Temple and Schur bounds for Ni₃Cr as a three-armed star

Site 1 is Cr³⁺ (s = 3/2); sites 2, 3, 4 are Ni²⁺ (s = 1). H = Σ J Sᵢ·Sⱼ over 3 bonds (model values, cm⁻¹):
J = 22 on 1–3
J = 20 on 1–2, 1–4
Bound E(S), the lowest energy of total spin S, and find the ground state's spin.

Bounds are rounded outwards (lower ones down, upper ones up), and the terms of Schur's sum are rounded up. Errors and differences come from the printed numbers.

With S(…) summing spins, H is H₀ = 20 S₁·S(2,3,4) plus V = 2 S₁·S₃. If S(2,4) and S(2,3,4) have spins a and b, H₀ has Kambe's levels ε = −10 b(b+1) + 10 S(S+1) − 37.5. Also 2 S₁·S₃ ≥ −2×1×(3/2 + 1) = −5.

By Weyl, a sector's nth level is at least its nth ε − 5; ρ is this bound for n = 2. Its first Kambe state has ⟨H⟩ = η ≥ E, where each bond of V adds J × projection factors × the dot product of the groups it joins. V's squared elements w to other states follow from 6j symbols, and only nonzero ones are listed. Temple gives E ≥ η − Σw/(ρ − η) if η < ρ. The Schur complement gives E ≥ L if L < ρ and Σ w/(ε − 5 − L) ≤ η − L.

S = 3/2, 7 multiplets: (a, b) = (2, 3) at ε = −120, (1, 2) at −60, (2, 2) at −60, (0, 1) at −20, …
  η = −120 + 2×(1/3)×(−6) = −124, and ρ = −65.
  To (2, 2) at −60: w = 2²×7/10 = 2.8
  Temple: E ≥ −124 − 2.8/59 ≥ −124.0475.
  Schur: L = −124.0475 works, as 2.8/59.0475 ≤ 0.04742 ≤ 0.0475.

S = 1/2, 5 multiplets: (a, b) = (1, 2) at ε = −90, (2, 2) at −90, (0, 1) at −50, (1, 1) at −50, …
  η = −90 + 2×(1/2)×(−9/2) = −94.5. The lowest ε is degenerate, so Weyl's E ≥ −95 stands.

Diagonalization certifies −124.044462 ≤ E(3/2) ≤ −124.044461. Errors from that upper end, relative to η − E ≈ −124 + 124.044461 = 0.044461, with Schur and Ritz keeping the lowest Kambe states exactly:
  Weyl: ≥ −125 (2149%)
  Temple: ≥ −124.0475 (6.8%)
  1 state: ≥ −124.0475 (6.8%), ≤ −124 (100%)
  3 states: ≥ −124.044465 (<0.01%), ≤ −124.044413 (0.11%)
Second-order perturbation theory, −124 − 2.8/60 ≈ −124.0467, is too low by 5.0% of η − E.

For other spins Weyl gives E(5/2) ≥ −75 from (2, 3), E(7/2) ≥ −5 from (2, 3), E(9/2) ≥ 85 from (2, 3). So S = 3/2 is lowest, by between −95 + 124.044461 = 29.044461 and −94.5 + 124.044462 = 29.544462 cm⁻¹.